A semiclassical series with a proved remainder for a deep well on the line

(a) A particle on the line has H = −d²/dx² + V with V = g²F² and F = (cosh²x + 3 sech²x) tanh x (ħ²/2m = 1). E₀ is its lowest energy. Enclose E₀ for every g > 0.
(b) As in (a), with F = (2 cosh²x + 3 sech²x) tanh x.
(c) As in (a), with F = (4 cosh²x + 3 sech²x) tanh x.

Bounds are rounded outwards (lower ones down, upper ones up). Percentage gaps come from the rounded numbers as printed.

(a) The ground state has no node, so work among even states. Put y = sech²x ∈ (0, 1], so that y′ = −2y tanh x, tanh²x = 1 − y.

If exp(−∫W) decays, E₀ lies between the extremes of the local energy U = V + W′ − W². With W = gF + W₁, U = g(F′ − 2FW₁) + A, where A = W₁′ − W₁². F grows while the corrections stay bounded, so the decay is assured.

Here F′ = 2/y − 1 − 6y + 9y², which is 4 where F = 0. W₁ = −((3y − 1)(2 + 3y)/(2(1 + 3y²))) tanh x makes the bracket equal to that everywhere, and A = (−4 + 32y + 117y² − 243y³ − 9y⁴ + 27y⁵)/(4(1 + 3y²)²). Now
  (1 + 3y²)²(A + 5/4) = 1/4 + 8y + 147y²/4 − 243y³/4 + 9y⁴ + 27y⁵/4 = (1 − y)[y²(1 − y)(45/2 + 27y/4) + 45y²/2 + 33y/4 + 1/4] ≥ 0
  (1 + 3y²)²(13/8 − A) = 21/8 − 8y − 39y²/2 + 243y³/4 + 135y⁴/8 − 27y⁵/4 = (y − 1/3)²[y²(99/8 − 27y/4) + 279y/4 + 189/8] + 2y² ≥ 0
so 4g − 5/4 ≤ E₀ ≤ 4g + 13/8.

Next add W₂/g, with W₂ = (A + 5/4)/(2F) = −(y(−1 − 33y − 180y² + 63y³ + 27y⁴)/(8(1 + 3y²)³)) tanh x. Then U = 4g − 5/4 + B/g − W₂²/g², where B = W₂′ − 2W₁W₂ = y(−2 − 95y − 537y² + 1872y³ + 1386y⁴ − 2943y⁵ + 405y⁶ + 162y⁷)/(4(1 + 3y²)⁴). Now
  (1 + 3y²)⁴(B + 1) = 1 − y/2 − 47y²/4 − 537y³/4 + 522y⁴ + 693y⁵/2 − 2511y⁶/4 + 405y⁷/4 + 243y⁸/2 = (243/2)y⁶(y + 5/12)² + (y − 1/4)²[y(1 − y)(27225/512 + 40113y/64 + 20763y²/32) + 12543y/128 + 98169/8192] + 16(y − 1/8)² + 135/131072 + 719y/16384 ≥ 0
  (1 + 3y²)⁴(7/6 − B) = 7/6 + y/2 + 151y²/4 + 537y³/4 − 405y⁴ − 693y⁵/2 + 3447y⁶/4 − 405y⁷/4 + 54y⁸ = 54y⁶(y − 15/16)² + y³(y − 3/5)²(201807/320 + 104229y/128) + (187623/3200)y²(y − 4/5)² + 1127y²/5000 + 8229y³/8000 + y/2 + 7/6 ≥ 0
  (1 + 3y²)⁶(1/3 − W₂²) = 1/3 + 383y²/64 − 65y³/64 + 1497y⁴/64 − 10305y⁵/64 − 2457y⁶/32 + 26325y⁷/32 + 7209y⁸/64 − 9153y⁹/64 + 33777y¹⁰/64 + 729y¹¹/64 + 243y¹² = y²(y − 1/3)²(4069/192 + 48329y/576 + 12557y²/24 + 29919y³/32 + 6717y⁴/32 + 1989y⁵/8 + 39447y⁶/64 + 11097y⁷/64 + 243y⁸) + 98y²/27 + 307y³/81 + 1/3 ≥ 0
so 4g − 5/4 − 1/g − 1/(3g²) ≤ E₀ ≤ 4g − 5/4 + 7/(6g).

The earlier formula gives the better lower bound at g = 2, 8 and 32. At three couplings, the best bounds on E₀ and their gap as a share of the energy itself are
g | lower | upper | numerical (uncertified) | gap
2 | 6.75 | 7.34 | 6.95 | 8.5%
8 | 30.750 | 30.896 | 30.785 | 0.47%
32 | 126.750 | 126.787 | 126.758 | 0.029%

(b) Here F′ = 4/y − 2 − 6y + 9y², which is 5 where F = 0. W₁ = −((−4 + 3y + 9y²)/(2(2 + 3y²))) tanh x makes the bracket equal to that everywhere, and A = (−16 + 80y + 243y² − 405y³ − 9y⁴ + 27y⁵)/(4(2 + 3y²)²). Now
  (2 + 3y²)²(A + 1) = 20y + 291y²/4 − 405y³/4 + 27y⁴/4 + 27y⁵/4 = y(1 − y)[y(1 − y)(81/4 + 27y/4) + 135y/2 + 15] + 5y ≥ 0
  (2 + 3y²)²(4/3 − A) = 28/3 − 20y − 179y²/4 + 405y³/4 + 57y⁴/4 − 27y⁵/4 = y(y − 1/2)²[y(15/2 − 27y/4) + 1767/16] + (1021/16)(y − 3/8)² + 1105/3072 + y/4 ≥ 0
so 5g − 1 ≤ E₀ ≤ 5g + 4/3.

At three couplings, the last bounds on E₀ and their gap as a share of the energy itself are
g | lower | upper | numerical (uncertified) | gap
1 | 4.00 | 6.34 | 4.58 | 51%
4 | 19.00 | 21.34 | 19.30 | 12%
16 | 79.00 | 81.34 | 79.22 | 3.0%

(c) Here F′ = 8/y − 4 − 6y + 9y², which is 7 where F = 0. W₁ = −((−8 + 3y + 9y²)/(2(4 + 3y²))) tanh x makes the bracket equal to that everywhere, and A = (−64 + 224y + 495y² − 729y³ − 9y⁴ + 27y⁵)/(4(4 + 3y²)²). Now
  (4 + 3y²)²(A + 1) = 56y + 591y²/4 − 729y³/4 + 27y⁴/4 + 27y⁵/4 = y(1 − y)[y(1 − y)(81/4 + 27y/4) + 297y/2 + 21] + 35y ≥ 0
  (4 + 3y²)²(1 − A) = 32 − 56y − 399y²/4 + 729y³/4 + 45y⁴/4 − 27y⁵/4 = (y − 1/2)²[y(1 − y)(9/4 + 27y/4) + 2979y/16 + 889/16] + 32(y − 3/4)² + 7/64 + 29y/64 ≥ 0
so 7g − 1 ≤ E₀ ≤ 7g + 1.

At three couplings, the last bounds on E₀ and their gap as a share of the energy itself are
g | lower | upper | numerical (uncertified) | gap
1/2 | 2.50 | 4.50 | 3.58 | 56%
2 | 13.00 | 15.00 | 13.85 | 14%
8 | 55.00 | 57.00 | 55.75 | 3.6%